Slowest relaxation of a stirred mixture of 3 species

N particles react by
2A ⇌ A + B, k = 1 forward, 1 back
A + B ⇌ B + C, k = 3 forward, 3 back
A + C ⇌ 2C, k = 3 forward, 3 back
2B ⇌ B + C, k = 2 forward, 2 back
at rates k·nn′/N, or k·n(n − 1)/N for like reactants. Bound the master equation's least nonzero decay rate Δ, over all compositions, as N → ∞.

All bounds are rounded outwards (lower ones down, upper ones up). The percentage width comes from the printed bounds.

Write dp/dt = −Hp/N. Detailed balance holds at A:B:C = 1:1:1, so H is similar to a sum of positive terms hᵢⱼ, one for each pair of particles. Two particles: H = [[2,−1,0,0], [−2,4,0,−3], [0,0,4,−2], [0,−3,−4,5]] on AA,AB,BB,BC; H = [[3,−6], [−3,6]] on AC,CC. So a pair term has norm 9.

Upper bounds. The fractions obey a′ = −a² − 2ab − 3ac + 3bc + 3c², b′ = a² − ab − 2b² + 2bc, c′ = 3ab + 3ac + 2b² − 5bc − 3c². Near an equilibrium, linear observables are eigenfunctions up to an error of order 1/√N, so each nonzero eigenvalue x of the linearized dynamics is at least Δ. Its matrix is minus the Jacobian. For example, by composition A:B:C,
1:1:1 has [[7,−1,−6], [−1,3,−2], [−6,−2,8]]/3, x(3x² − 18x + 20) = 0, so Δ ≤ (9 − √21)/3 ≤ 1.4725.

Lower bounds. H² sums products of pair terms that coincide (≥ 0), share one particle (T) or are disjoint (R ≥ 0). If T + tR ≥ κH for n particles and some fixed t, averaging over the n-subsets of N particles gives T + tR(n − 3)/(N − 3) ≥ κH(N − 2)/(n − 2). For large N the left side is at most H², so Δ ≥ κ/(n − 2). For n = 3, κ is the least generalized eigenvalue away from the zero mode. On the class of connected states on which H acts:
AAA,AAB,AAC,ABB,ABC,ACC,BBB,BBC,BCC,CCC: H = [[6,−2,0,0,0,0,0,0,0,0], [−6,10,0,−2,−3,0,0,0,0,0], [0,0,8,0,−1,−6,0,0,0,0], [0,−2,0,12,−2,0,0,−6,0,0], [0,−6,−2,−4,12,0,0,0,−12,0], [0,0,−6,0,0,12,0,0,0,−18], [0,0,0,0,0,0,12,−4,0,0], [0,0,0,−6,0,0,−12,14,−4,0], [0,0,0,0,−6,0,0,−4,16,0], [0,0,0,0,0,−6,0,0,0,18]], T = [[30,−20,0,4,3,0,0,0,0,0], [−60,74,6,−32,−35,0,0,6,36,0], [0,6,42,4,−14,−66,0,0,6,108], [12,−32,4,114,−24,0,36,−102,48,0], [18,−70,−28,−48,148,12,0,60,−228,0], [0,0,−66,0,6,180,0,0,0,−378], [0,0,0,12,0,0,120,−68,16,0], [0,6,0,−102,30,0,−204,188,−84,0], [0,36,6,48,−114,0,48,−84,206,0], [0,0,36,0,0,−126,0,0,0,270]], κ = −3.456
That proves nothing.

Lower bounds on Δ as n grows. Knabe's version uses only the n-particle gap ε and the pair term's norm, and the other columns are κ/(n − 2):
n | largest matrix | gap ε of H ≥ | Knabe (ε − 9)/(n − 2) | t = 0 | t = 1 | t = 100 | seconds
3 | 10 | 0.9638 | none | fails (≈ −3.5) | fails (≈ −3.5) | fails (≈ −3.5) | 0.01
4 | 15 | 2.154 | none | fails (≈ −1.9) | fails (≈ −1.3) | 0.877 | 0.02
5 | 21 | 3.438 | none | fails (≈ −1.2) | fails (≈ −0.44) | 1.421 | 0.02
7 | 36 | 6.285 | none | fails (≈ −0.53) | 0.315 | 1.451 | 0.02
10 | 66 | 10.92 | 6/25 | fails (≈ −0.097) | 0.782 | 1.461 | 0.04
15 | 136 | 18.62 | 0.74 | 0.200 | 1.08 | 1.4663 | 0.09
25 | 351 | 33.59 | 1.06 | 0.413 | 1.26 | 1.4692 | 0.8

So 1.4692 ≤ Δ ≤ 1.4725, a width of 0.22% of the upper bound. A worst state (uncertified) at n = 25, t = 100 has mean composition 33:35:32%, against 33:33:33% (100% in all before rounding) for the best equilibrium above.